A wire network of nine cells at flux 3/8 per square

· · 1 2 ·
3 3 1 · ·
4 3 1 1 ·
5 3 6 7 8
· 9 · · ·

Equal digits mark the unit squares of one cell, and thin wires follow the cells' outlines. With f = 3/8 flux quanta per square, bound the lowest eigenvalue λ of (−i d/ds − a)², where a is the vector potential along a wire and junctions are Kirchhoff. In a superconductor, λ sets the Little–Parks shift of Tc.

Bounds are rounded outwards (lower ones down, upper ones up). Percentages come from the printed bounds.

From the picture's lower left corner, the junctions are at A(3, 5), B(2, 4), C(3, 4), D(0, 3), E(0, 2), F(1, 2), G(2, 2), H(3, 2), I(4, 2), J(1, 1), K(2, 1), L(3, 1), M(4, 1). A ring of length P whose flux is δ from an integer costs at least (2πδ/P)². Share out each wire's kinetic energy among rings:

cells enclosed | wires | P | flux | level | share | share×level ≥
1 | AB AC BG CI GH HI | 10 | 3/2 | π²/100 | 1/2 | 0.0493
2 | AC AC′ | 4 | 3/8 | 9π²/256 | 1/4 | 0.0867
3 | BD BG DF FJ GK JK | 10 | 3/2 | π²/100 | 1/2 | 0.0493
4 | DE DF EF | 4 | 3/8 | 9π²/256 | 1/4 | 0.0867
5 | EF EJ FJ | 4 | 3/8 | 9π²/256 | 1/4 | 0.0867
6 | GH GK HL KL | 4 | 3/8 | 9π²/256 | 1/4 | 0.0867
7 | HI HL IM LM | 4 | 3/8 | 9π²/256 | 1/4 | 0.0867
8 | IM IM′ | 4 | 3/8 | 9π²/256 | 1/4 | 0.0867
9 | JK JK′ | 4 | 3/8 | 9π²/256 | 1/4 | 0.0867
1, 2, 3, 4, 5, 9 | AB AC′ BD CI DE EJ GH GK HI JK′ | 20 | 9/2 | π²/400 | 1/4 | 0.0061
1, 3, 4, 5, 6, 7 | AB AC BD CI DE EJ IM JK KL LM | 16 | 9/2 | π²/256 | 1/4 | 0.0096

No wire's shares may exceed 1 in all, and each wire collects share×level from every ring through it. The phase θ is for later.

wire | cells beside it | ℓ | θ = 2πf∫x dy | share used | cost per probability
AB | 1 | 2 | −3π/2 | 1 | 0.0493 + 0.0061 + 0.0096 = 0.0650
AC | 1, 2 | 1 | −9π/4 | 1 | 0.0493 + 0.0867 + 0.0096 = 0.1456
AC′ | 2 | 3 | −3π | 1/2 | 0.0867 + 0.0061 = 0.0928
BD | 3 | 3 | 0 | 1 | 0.0493 + 0.0061 + 0.0096 = 0.0650
BG | 1, 3 | 2 | −3π | 1 | 0.0493 + 0.0493 = 0.0986
CI | 1 | 3 | −21π/4 | 1 | 0.0493 + 0.0061 + 0.0096 = 0.0650
DE | 4 | 1 | 0 | 3/4 | 0.0867 + 0.0061 + 0.0096 = 0.1024
DF | 3, 4 | 2 | −3π/4 | 3/4 | 0.0493 + 0.0867 = 0.1360
EF | 4, 5 | 1 | 0 | 1/2 | 0.0867 + 0.0867 = 0.1734
EJ | 5 | 2 | 0 | 3/4 | 0.0867 + 0.0061 + 0.0096 = 0.1024
FJ | 3, 5 | 1 | −3π/4 | 3/4 | 0.0493 + 0.0867 = 0.1360
GH | 1, 6 | 1 | 0 | 1 | 0.0493 + 0.0867 + 0.0061 = 0.1421
GK | 3, 6 | 1 | −3π/2 | 1 | 0.0493 + 0.0867 + 0.0061 = 0.1421
HI | 1, 7 | 1 | 0 | 1 | 0.0493 + 0.0867 + 0.0061 = 0.1421
HL | 6, 7 | 1 | −9π/4 | 1/2 | 0.0867 + 0.0867 = 0.1734
IM | 7, 8 | 1 | −3π | 3/4 | 0.0867 + 0.0867 + 0.0096 = 0.1830
IM′ | 8 | 3 | −15π/4 | 1/4 | 0.0867
JK | 3, 9 | 1 | 0 | 1 | 0.0493 + 0.0867 + 0.0096 = 0.1456
JK′ | 9 | 3 | 3π/4 | 1/2 | 0.0867 + 0.0061 = 0.0928
KL | 6 | 1 | 0 | 1/2 | 0.0867 + 0.0096 = 0.0963
LM | 7 | 1 | 0 | 1/2 | 0.0867 + 0.0096 = 0.0963

The cheapest wire bounds the whole, so λ ≥ 0.0650, set by AB, BD and CI. From above, London's trial state has constant modulus. If its phase winds (2, 0, 2, 0, 0, 0, 1, 0, 0) times around the cells, its loop currents 2πj obey Kirchhoff's equations, with lengths as resistances and winding − flux as the source:

10j₁ − j₂ − 2j₃ − j₆ − j₇ = 2 − 3/2
−j₁ + 4j₂ = −3/8
−2j₁ + 10j₃ − 2j₄ − j₅ − j₆ − j₉ = 2 − 3/2
−2j₃ + 4j₄ − j₅ = −3/8
−j₃ − j₄ + 4j₅ = −3/8
−j₁ − j₃ + 4j₆ − j₇ = −3/8
−j₁ − j₆ + 4j₇ − j₈ = 1 − 3/8
−j₇ + 4j₈ = −3/8
−j₃ + 4j₉ = −3/8

Thus j ≈ (0.05497, −0.08001, 0.01235, −0.11759, −0.12006, −0.04054, 0.14551, −0.05737, −0.09066), and Σj×(right side) ≈ 0.3144. Times 4π², over the total length 35, this gives λ ≤ 0.3547. The windings (1, 0, 2, 0, 0, 0, 1, 0, 0) give the next-lowest value, 0.3657.

Solving on each wire gives an exact count. The levels below k² number Σ⌊kℓ/π⌋ plus the negative pivots of the Hermitian matrix with diagonal Σ cot kℓ and off-diagonals −Σexp(iθ)/sin kℓ.

Here every kℓ is below π, so only the pivots count.

k | pivots, A to M | count
0.438 | 3.23, 1.41, 1.31, 2.26, 2.64, 3.26, 1.97, 3.59, 2.74, 3.89, 0.976, 0.814, 0.236 | 0
0.4381 | 3.23, 1.40, 1.31, 2.25, 2.64, 3.26, 1.97, 3.58, 2.74, 3.88, 0.933, 0.613, −0.769 | 1

The count gives 0.191844 ≤ λ ≤ 0.191932. The rings reach 34% of that upper bound, and London's exceeds it by 85%.

The three methods at this and other fields:

flux f | rings' bound, best shares | λ | London's bound | windings
1/12 | 0.0283 | 0.0528 to 0.0529 | 0.0680 | (0, 0, 1, 0, 0, 0, 0, 0, 0)
1/6 | 0.0350 | 0.0697 to 0.0698 | 0.0774 | (1, 0, 1, 0, 0, 0, 0, 0, 0)
1/4 | 0.0523 | 0.127 to 0.128 | 0.206 | (1, 0, 1, 0, 0, 0, 0, 0, 0)
1/3 | 0.0298 | 0.175 to 0.176 | 0.305 | (1, 0, 2, 0, 0, 0, 1, 0, 0)
3/8 | 0.0661 | 0.191844 to 0.191932 | 0.355 | (2, 0, 2, 0, 0, 0, 1, 0, 0)
5/12 | 0.0499 | 0.197 to 0.198 | 0.374 | (2, 0, 2, 0, 1, 0, 1, 0, 0)
1/2 | 0.0562 | 0.196 to 0.197 | 0.417 | (2, 0, 2, 1, 0, 1, 0, 1, 0)